A particle in a polyiamond of 41 triangles

·· ·· ·· ·· ▲A ▼B ▲C ▼D ▲E ·· ··
·· ▲F ▼G ▲H ▼I ▲J ▼K ▲L ▼M ▲N ··
▲O ▼P ▲Q ▼R ▲S ▼T ▲U ▼V ▲W ▼X ▲Y
▼Z ▲a ▼b ▲c ▼d ▲e ▼f ▲g ▼h ▲i ··
·· ▼j ▲k ▼l ▲m ▼n ·· ▼o ·· ·· ··

These equilateral triangles of side 1 are joined along their common edges. Bound the lowest eigenvalue λ₁ of the continuum −∇² with hard walls. How fast do the bounds converge?

Bounds are rounded outwards (lower ones down, upper ones up), and the tabulated levels μ are rounded down. Gaps and errors come from the printed numbers.

The area is 41√3/4, so Faber–Krahn gives λ₁ ≥ 1.023. Along the three lattice directions, chord lengths ℓ are at most (6, 5, 4) in Q, R, S, T, U and V; (5, 5, 4) in H, I, J, K, L, b, c, d, e and f; (5, 5, 3) in M and a. Each chord costs at least π²/ℓ², |∇ψ|² is 2/3 of the three squared derivatives' sum, and no triangle, listed or not, has a smaller Σ1/ℓ² than the first, so λ₁ ≥ (2π²/3)(1/36 + 1/25 + 1/16) ≥ 0.8571.

Crouzeix–Raviart functions are linear on each triangle and match only at edge midpoints. Their lowest level μ obeys μu = 16u − 4s, where s sums u over the other edges of an edge's two triangles. By Collatz–Wielandt, the largest s/u for any positive u on the 52 inner edges bounds μ from below:

edge | u | s | s/u ≤
AB | 18 | 40 + 25 = 65 | 3.612
AI | 40 | 18 + 58 + 70 = 146 | 3.650
BC | 25 | 18 + 24 + 51 = 93 | 3.720
CD | 24 | 25 + 51 + 13 = 89 | 3.709
CK | 51 | 25 + 24 + 74 + 66 = 189 | 3.706
DE | 13 | 24 + 24 = 48 | 3.693
EM | 24 | 13 + 50 + 26 = 89 | 3.709
FG | 17 | 23 + 38 = 61 | 3.589
FP | 23 | 17 + 22 + 46 = 85 | 3.696
GH | 38 | 17 + 58 + 67 = 142 | 3.737
HI | 58 | 40 + 38 + 67 + 70 = 215 | 3.707
HR | 67 | 38 + 58 + 69 + 85 = 250 | 3.732
IJ | 70 | 40 + 58 + 74 + 89 = 261 | 3.729
JK | 74 | 51 + 70 + 89 + 66 = 276 | 3.730
JT | 89 | 70 + 74 + 95 + 94 = 333 | 3.742
KL | 66 | 51 + 74 + 50 + 71 = 246 | 3.728
LM | 50 | 24 + 66 + 71 + 26 = 187 | 3.740
LV | 71 | 66 + 50 + 84 + 65 = 265 | 3.733
MN | 26 | 24 + 50 + 23 = 97 | 3.731
NX | 23 | 26 + 41 + 18 = 85 | 3.696
OP | 22 | 23 + 12 + 46 = 81 | 3.682
OZ | 12 | 22 + 20 = 42 | 3.500
PQ | 46 | 23 + 22 + 69 + 58 = 172 | 3.740
QR | 69 | 67 + 46 + 58 + 85 = 256 | 3.711
Qb | 58 | 46 + 69 + 42 + 59 = 216 | 3.725
RS | 85 | 67 + 69 + 95 + 87 = 318 | 3.742
ST | 95 | 89 + 85 + 87 + 94 = 355 | 3.737
Sd | 87 | 85 + 95 + 72 + 73 = 325 | 3.736
TU | 94 | 89 + 95 + 84 + 82 = 350 | 3.724
UV | 84 | 71 + 94 + 82 + 65 = 312 | 3.715
Uf | 82 | 94 + 84 + 69 + 59 = 306 | 3.732
VW | 65 | 71 + 84 + 41 + 46 = 242 | 3.724
WX | 41 | 23 + 65 + 46 + 18 = 152 | 3.708
Wh | 46 | 65 + 41 + 42 + 24 = 172 | 3.740
XY | 18 | 23 + 41 = 64 | 3.556
Za | 20 | 12 + 42 + 20 = 74 | 3.700
ab | 42 | 58 + 20 + 20 + 59 = 157 | 3.739
aj | 20 | 20 + 42 + 12 = 74 | 3.700
bc | 59 | 58 + 42 + 72 + 48 = 220 | 3.729
cd | 72 | 87 + 59 + 48 + 73 = 267 | 3.709
cl | 48 | 59 + 72 + 23 + 24 = 178 | 3.709
de | 73 | 87 + 72 + 69 + 43 = 271 | 3.713
ef | 69 | 82 + 73 + 43 + 59 = 257 | 3.725
en | 43 | 73 + 69 + 18 = 160 | 3.721
fg | 59 | 82 + 69 + 42 + 27 = 220 | 3.729
gh | 42 | 46 + 59 + 27 + 24 = 156 | 3.715
go | 27 | 59 + 42 = 101 | 3.741
hi | 24 | 46 + 42 = 88 | 3.667
jk | 12 | 20 + 23 = 43 | 3.584
kl | 23 | 48 + 12 + 24 = 84 | 3.653
lm | 24 | 48 + 23 + 18 = 89 | 3.709
mn | 18 | 43 + 24 = 67 | 3.723

So μ ≥ 16 − 4×333/89 = 92/89, from JT. Liu's bound 1/λ₁ ≤ 1/μ + (0.1893h)² allows for what such functions miss on triangles of side h. With h = 1 it gives λ₁ ≥ 0.9967. From above, take a continuous piecewise linear ψ with these values on the lattice with h = 1/2, where dots lie on the wall:

                     ·   ·   ·   ·   ·
                   ·   4   5   5   3   ·
         ·   ·   ·   7  10  10   8   5   ·
       ·   4   7  10  14  15  13  10   5   ·
     ·   5  10  14  17  18  17  13   9   4   ·
   ·   5  10  14  18  19  18  15  11   6   2   ·
 ·   3   8  13  16  18  17  14  11   6   ·   ·   ·
   ·   4   9  13  14  14  11   8   5   2   ·
     ·   4   8  10  10   7   ·   2   ·   ·   ·
       ·   3   5   5   4   ·   ·   ·
         ·   ·   ·   ·   ·       ·

With Σψ² = 7242 and Σψψ′ = 20034 over neighbouring pairs, λ₁ ≤ 32(21726 − 20034)/(21726 + 20034) ≤ 1.297. On finer meshes, the same two methods give:

h | edges | μ | lower | upper | gap/upper | time
1/2 | 227 | 1.17817 | 1.1658 | 1.2878 | 9.5% | 10 ms
1/4 | 946 | 1.206308 | 1.20305 | 1.24677 | 3.5% | 20 ms
1/8 | 3860 | 1.21724 | 1.21641 | 1.23283 | 1.3% | 50 ms
1/16 | 15592 | 1.221567 | 1.221358 | 1.227772 | 0.52% | 0.7 s (also bounding λ₂ to λ₅)

Given λ₂ ≥ 2.36 from the last mesh, Lehmann–Goerisch with 2661 quartic functions narrows this to 1.224531 ≤ λ₁ ≤ 1.224561.

Against λ₁ ≈ 1.224546, halving h divides the lower bound's error by 2.73, 2.64 and 2.55 in turn, and the upper bound's by 2.85, 2.68 and 2.57. The widest corners are 300°, where ψ grows as r^(3/5), so the factor should tend to 2^(6/5) = 2.30 rather than 4.